Ground state of a quantum tree with four Dirichlet ends

The wires are AB, BE, CO, EO, EO of length 1; BC, CD, BO of length 3. On each, the Hamiltonian is −d²/dx². At an end marked O, ψ = 0. At the vertices A to E, ψ is continuous and its outgoing slopes add up to zero. Bound the lowest level λ₁.

Bounds are rounded outwards (lower ones down, upper ones up), and the tabulated energies are rounded up. Gaps come from the printed bounds.

The total length is 14, and cutting AB or CD would isolate a part from O, so rearrangement onto an interval with one free end gives λ₁ ≥ π²/784 ≥ 0.0125.

The torsion function w solves −w″ = 1. Its vertex values, named after the vertices, obey Σ(own − neighbour's)/ℓ = Σℓ/2, summed over a vertex's wires, of lengths ℓ:

2A − 2B = 1
−3A + 8B − C − 3E = 12
−2B + 10C − 2D = 21
−2C + 2D = 9
−2B + 6E = 3

So (A, B, C, D, E) = (33, 30, 30, 57, 13)/6.

wire | ℓ | w, with x from the first end | maximum | ∫w | ∫w²
AB | 1 | 11/2 − x²/2 | 11/2 at A | 16/3 | 28.467
BC | 3 | 5 + 3x/2 − x²/2 | 49/8 at x = 3/2 | 69/4 | 99.525
BE | 1 | 5 − 7x/3 − x²/2 | 5 at B | 11/3 | 14.115
CD | 3 | 5 + 3x − x²/2 | 19/2 at D | 24 | 197.400
BO | 3 | 5 − x/6 − x²/2 | 5 at B | 39/4 | 38.275
CO | 1 | 5 − 9x/2 − x²/2 | 5 at C | 31/12 | 8.758
EO | 1 | 13/6 − 5x/3 − x²/2 | 13/6 at E | 7/6 | 1.754
EO | 1 | 13/6 − 5x/3 − x²/2 | 13/6 at E | 7/6 | 1.754

For a positive function, the least value of −w″/w is a lower bound (Barta), so λ₁ ≥ 1/max w ≥ 0.1052. As a trial state, w gives λ₁ ≤ ∫w/∫w² ≈ 64.92/390.0, at most 0.1665.

Grounding one more vertex (ψ = 0 there) gives a lowest level of at most λ₂. The new torsion function peaks at 80/9 for A, 33/4 for B, 9/2 for C, 5 for D and 174/19 for E. With C grounded it has A = 17/4, B = 15/4, D = 9/2, E = 7/4 and peaks at D, so Barta gives λ₂ ≥ 0.222.

With more digits, the energy of w is 64.917/390.05 ≈ 0.166433, and its variance is 14/390.05 − 0.166433² ≈ 0.008193. Temple's bound is 0.166433 − 0.008193/(0.222 − 0.166433), so λ₁ ≥ 0.0189, no better than Barta's 0.1052. Each further step solves −v″ = w and replaces w by v. The table gives its energy and variance, and Temple's bound both with λ₂ ≥ 0.222 and with λ₂ ≥ 0.305, which an exact count of levels proves.

step | upper | variance | lower, with 0.222 | with 0.305 | smaller gap/upper | time so far
1 | 0.1665 | 0.00819 | 0.0189 | 0.1073 | 36% | <1 ms
2 | 0.15326 | 0.000623 | 0.1441 | 0.1491 | 2.7% | 1 ms
3 | 0.150244 | 0.00015 | 0.14815 | 0.14927 | 0.65% | 2 ms
4 | 0.149512 | 3.6×10⁻⁵ | 0.14901 | 0.14928 | 0.16% | 4 ms

With the bound on λ₂ at 2.04 times the last energy, this converges slowly. On a wire of length ℓ, a solution of energy k² is fixed by its end values, which allows an exact count. The number of levels below k² is Σ⌊kℓ/π⌋ plus the number of negative Gaussian pivots of the vertex matrix with diagonal Σ cot kℓ and off-diagonals −1/sin kℓ.

Here every kℓ is below π, so only the pivots count.

k | pivots, A to E | count
0.3863 | 2.46, 2.93, 2.93, 0.030, 0.055 | 0
0.3864 | 2.46, 2.92, 2.92, 0.029, −0.024 | 1

The count alone gives 0.149227 ≤ λ₁ ≤ 0.149305. The iteration's best lower bound is sharper, so in all 0.14928 ≤ λ₁ ≤ 0.149305.